Weighted clusters for the spin-1/2 Heisenberg model in a field on the pendant-spin NiAs net, J = (1, 1, 1), h = 1.5

Spins 1/2 sit on the infinite NiAs net with one extra site hanging from every site. Its 3D cell has eight sites (A1, A2, B1, B2, C1, C2, D1, D2), and B1(−1,0,0) is B1 shifted by (−1,0,0) cells. Each cell's 16 bonds form three symmetry classes:
class 1, J₁ = 1: A1–B1, A1–B1(−1,0,0), A1–B1(0,1,0), A1–B2, A1–B2(1,0,0), A1–B2(0,−1,0), A2–B1, A2–B1(−1,0,0), A2–B1(0,1,0), A2–B2(0,0,1), A2–B2(1,0,1), A2–B2(0,−1,1) (making a connected net)
class 2, J₂ = 1: A1–C2, A2–C1 (to the pendant sites, making dimers)
class 3, J₃ = 1: B1–D2, B2–D1 (to the pendant sites, making dimers)
H = Σ J Sᵢ·Sⱼ − h Σ Sᶻᵢ counts each bond once, with h = 1.5 and ħ = 1. Bound the ground-state energy per site, e.

Bounds are rounded outwards (lower ones down, upper ones up), and the levels in the term-by-term sum down. Unless stated otherwise, gaps and percentages come from the printed numbers.

Let c₁, c₂, c₃ be the means of ⟨S·S⟩ over each class and m(A), m(B), m(C), m(D) those of ⟨Sᶻ⟩ over each letter's sites. Then e = 1.5 c₁ + 0.25 c₂ + 0.25 c₃ − 0.375 m(A) − 0.375 m(B) − 0.375 m(C) − 0.375 m(D). Let each bond take the field (3/14)|J| from an A site, (3/14)|J| from a B site, 1.5 |J| from a C site and 1.5 |J| from a D site. One bond splits by its total Sᶻ, with levels −0.75, 0.25, 1/28, 13/28 in class 1; −0.25 ± √(65/98), −17/28, 31/28 in classes 2 and 3. Term by term, e ≥ −(3/2) × 0.75 − (1/2) × 1.0645 > −1.6573.

Any state bounds e from above. These repeat a unit along the given cell vectors, perhaps with commuting or disjoint gates on top, so that interval arithmetic can evaluate them on the infinite lattice.
optimized unit | repeated by | e ≤
eight unentangled spins | (1,0,0) (0,1,0) (0,0,1) | −0.7916
eight spins with 16 commuting gates exp(−iθSᶻSᶻ), one a bond, in local axes | (1,0,0) (0,1,0) (0,0,1) | −0.8608
one 16-site cluster | (1,2,0) (1,0,0) (0,0,1) | −0.8294
one 16-site cluster joined by two 4-site gates | (1,2,0) (1,0,0) (0,0,1) | −0.8517

For Anderson's cluster bound, spread one cell's total couplings, 12 for c₁, 2 for c₂, 2 for c₃, −3 for m(A), −3 for m(B), −3 for m(C) and −3 for m(D), over the matching terms in a cluster, to make an operator W. Averaged over its symmetry copies, ⟨W⟩ = 8e in the ground state, so e ≥ λ/8 for its lowest eigenvalue λ. The weights can be tuned, and other terms added with weights that cancel over equivalent places, since neither changes that average. These are six of 32 clusters tried with tuned weights, each the best trade-off of bound and simplicity in its size range, except V, picked as a weaker contrast:
I, a class-1 bond with three of its twelve neighbours: A1, B1, A2, C2, D2
II, a class-1 bond with six of its twelve neighbours: A1, B1, C2, B2(1,0,0), B2(0,−1,0), A1(1,0,0), A1(0,−1,0), D2
III, A1 with its seven neighbours and two further sites: A1, B1, B2, B1(−1,0,0), B1(0,1,0), C2, B2(1,0,0), B2(0,−1,0), A2(0,0,−1), D1
IV, a class-1 bond with ten of its twelve neighbours: A1, B1, A2, C2, D2, B1(−1,0,0), B1(0,1,0), B2(1,0,0), B2(0,−1,0), B2, A1(1,0,0), A1(0,−1,0)
V, a class-1 hexagon with six of its 25 neighbours: A1, B1, A1(1,0,0), B1(1,1,0), A1(1,1,0), B1(0,1,0), C2, C2(1,0,0), C2(1,1,0), D2, D2(0,1,0), D2(1,1,0)
VI, a class-1 bond with its twelve neighbours: A1, B1, A2, C2, D2, B1(−1,0,0), B1(0,1,0), B2(1,0,0), B2(0,−1,0), B2, A1(1,0,0), A1(0,−1,0), A2(1,0,0), A2(0,−1,0)

The table has certified lower bounds on e, with the number of free weights in brackets. The gap is from a row's best bound to the best trial state's energy, relative to that energy's magnitude, 0.8608.
cluster | sites | bonds by class | equal weights | tuned weights | added pair terms | added three-site terms | gap | seconds
I | 5 | 2+1+1 | −1.1833 | −1.1806 (2) | −1.1806 (6) | −1.1806 (12) | 37% | 0.2
II | 8 | 7+1+1 | −1.0863 | −1.0287 (5) | −1.0254 (17) | −1.0247 (56) | 19% | 0.7
III | 10 | 9+1+1 | −1.0314 | −0.9292 (9) | −0.9270 (41) | −0.9264 (187) | 7.6% | 21
IV | 12 | 13+1+1 | −1.0510 | −0.9275 (12) | −0.9240 (56) | not run | 7.3% | 23
V | 12 | 6+3+3 | −1.0953 | none free | none free | none free | 27% | 0.6
VI | 14 | 15+1+1 | −1.0838 | −0.9168 (14) | −0.9091 (78) | not run | 5.6% | 53
On VI, tuned weights close 75% of the gap from −1.0838 and added pair terms 3.5%. The 10 sites of III beat the 12 of V by 0.1689.

Number the sites of III from 1 to 10. Each row's terms share its weight evenly.
for | terms | equal weight | mean in a ground state of that W | tuned weight
c₁ | 1–2 | 4/3 | −0.299 | 1.94
c₁ | 1–3 | 4/3 | −0.161 | 2.17
c₁ | 1–4, 1–5 | 8/3 | −0.299 | 3.92
c₁ | 1–7, 1–8 | 8/3 | −0.326 | 3.92
c₁ | 3–9 | 4/3 | −0.332 | 0.05
c₁ | 7–9, 8–9 | 8/3 | −0.371 | 0
c₂ | 1–6 | 2 | −0.214 | 2
c₃ | 3–10 | 2 | −0.422 | 2
m(A) | 1 | −1.5 | −0.127 | −2.98
m(A) | 9 | −1.5 | 0.188 | −0.02
m(B) | 2 | −0.5 | 0.391 | −0.25
m(B) | 3 | −0.5 | −0.266 | −1.73
m(B) | 4, 5 | −1 | 0.391 | −0.51
m(B) | 7, 8 | −1 | 0.075 | −0.51
m(C) | 6 | −3 | 0.467 | −3
m(D) | 10 | −3 | 0.415 | −3
Equal weights let c₁ be −0.371 on 7–9 but −0.161 on the equivalent 1–3. Tuning gives these two terms the weights 0 and 2.2, and both means become −0.320 in a mixture of the tuned W's lowest states. For total Sᶻ = 0, 1, 2, 3, 4, W's lowest levels are −7.3582, −7.4099, −7.4334, −7.4315, −7.3953, and no other sector goes below the least of them. With these rounded weights, interval Cholesky factorization proves W ≥ −7.4334, so e ≥ −0.9292.

That optimum still tells apart operators that the lattice makes equivalent. Added terms equalize the sets (a) and (b) in turn, each the best of up to four tried, using four of the 32 further free weights.
set | added terms | mean just before its turn | weight
(a) | Sᶻ₁Sᶻ₁₀ | −0.017 | 0.98
(a) | Sᶻ₉Sᶻ₁₀ | −0.028 | −0.98
(b) | SˣSˣ + SʸSʸ on 2–4, 2–5 | 0.232 | 0.41
(b) | SˣSˣ + SʸSʸ on 3–7, 3–8 | 0.226 | −0.54
(b) | SˣSˣ + SʸSʸ on 4–5 | 0.232 | 0.2
(b) | SˣSˣ + SʸSʸ on 7–8 | 0.232 | −0.07
The 16 earlier weights are now 1.85, 2.16, 3.71, 3.89, 0.23, 0.16, 2, 2, −3.36, 0.36, −0.13, −1.89, −0.26, −0.72, −3, −3. With this rounding, W ≥ −7.4263, so e ≥ −0.9283, a gain of 0.0009. With unrounded weights, the two steps bring 77% and 23% of the gain. The table's −0.9270 comes from a separate certificate, with all 41 free weights tuned to seven decimals.

The best lower bound is the table's entry for VI with added pair terms, whose certificate isn't printed. So −0.9091 ≤ e ≤ −0.8608, which is 0.0692 to 0.1175 below the unentangled state's −0.7916.
uncertified mean | optimum of cluster VI | best trial state | difference × coefficient in e
c₁ | −0.3159 | −0.2804 | 0.0533
c₂ | −0.0954 | −0.0838 | 0.0029
c₃ | −0.0952 | −0.0859 | 0.0023
m(A) | 0.0471 | 0.0647 | −0.0066
m(B) | 0.0473 | 0.0649 | −0.0066
m(C) | 0.4695 | 0.4658 | 0.0014
m(D) | 0.4695 | 0.4656 | 0.0015
The last column adds up to 0.0482, which differs from cluster VI's gap of 0.0483 owing to rounding.

Retuning cluster IV, without added terms, at other values of h gives these bounds, beside some of its uncertified means:
h | e ≥ | m(A) | m(B) | m(C) | m(D)
0 | −0.6719 | 0.00 | 0.00 | 0.00 | 0.00
0.5 | −0.7102 | 0.02 | −0.01 | 0.34 | 0.25
1 | −0.8059 | 0.06 | −0.01 | 0.44 | 0.37
2 | −1.0674 | −0.05 | 0.24 | 0.48 | 0.48
2.5 | −1.2160 | 0.01 | 0.24 | 0.49 | 0.49
3.5 | −1.5430 | 0.13 | 0.25 | 0.49 | 0.49
Used as a trial state at another h, the original ground state has energy e + (−0.25 m(A) − 0.25 m(B) − 0.25 m(C) − 0.25 m(D))(h − 1.5), which can't be below that row's bound. Since e ≤ −0.8608, h = 3.5 gives 0.25 m(A) + 0.25 m(B) + 0.25 m(C) + 0.25 m(D) ≤ (−1.5430 + 0.8608)/(−2) ≤ 0.342 and h = 0.5 gives 0.25 m(A) + 0.25 m(B) + 0.25 m(C) + 0.25 m(D) ≥ (−0.7102 + 0.8608)/1 ≥ 0.150.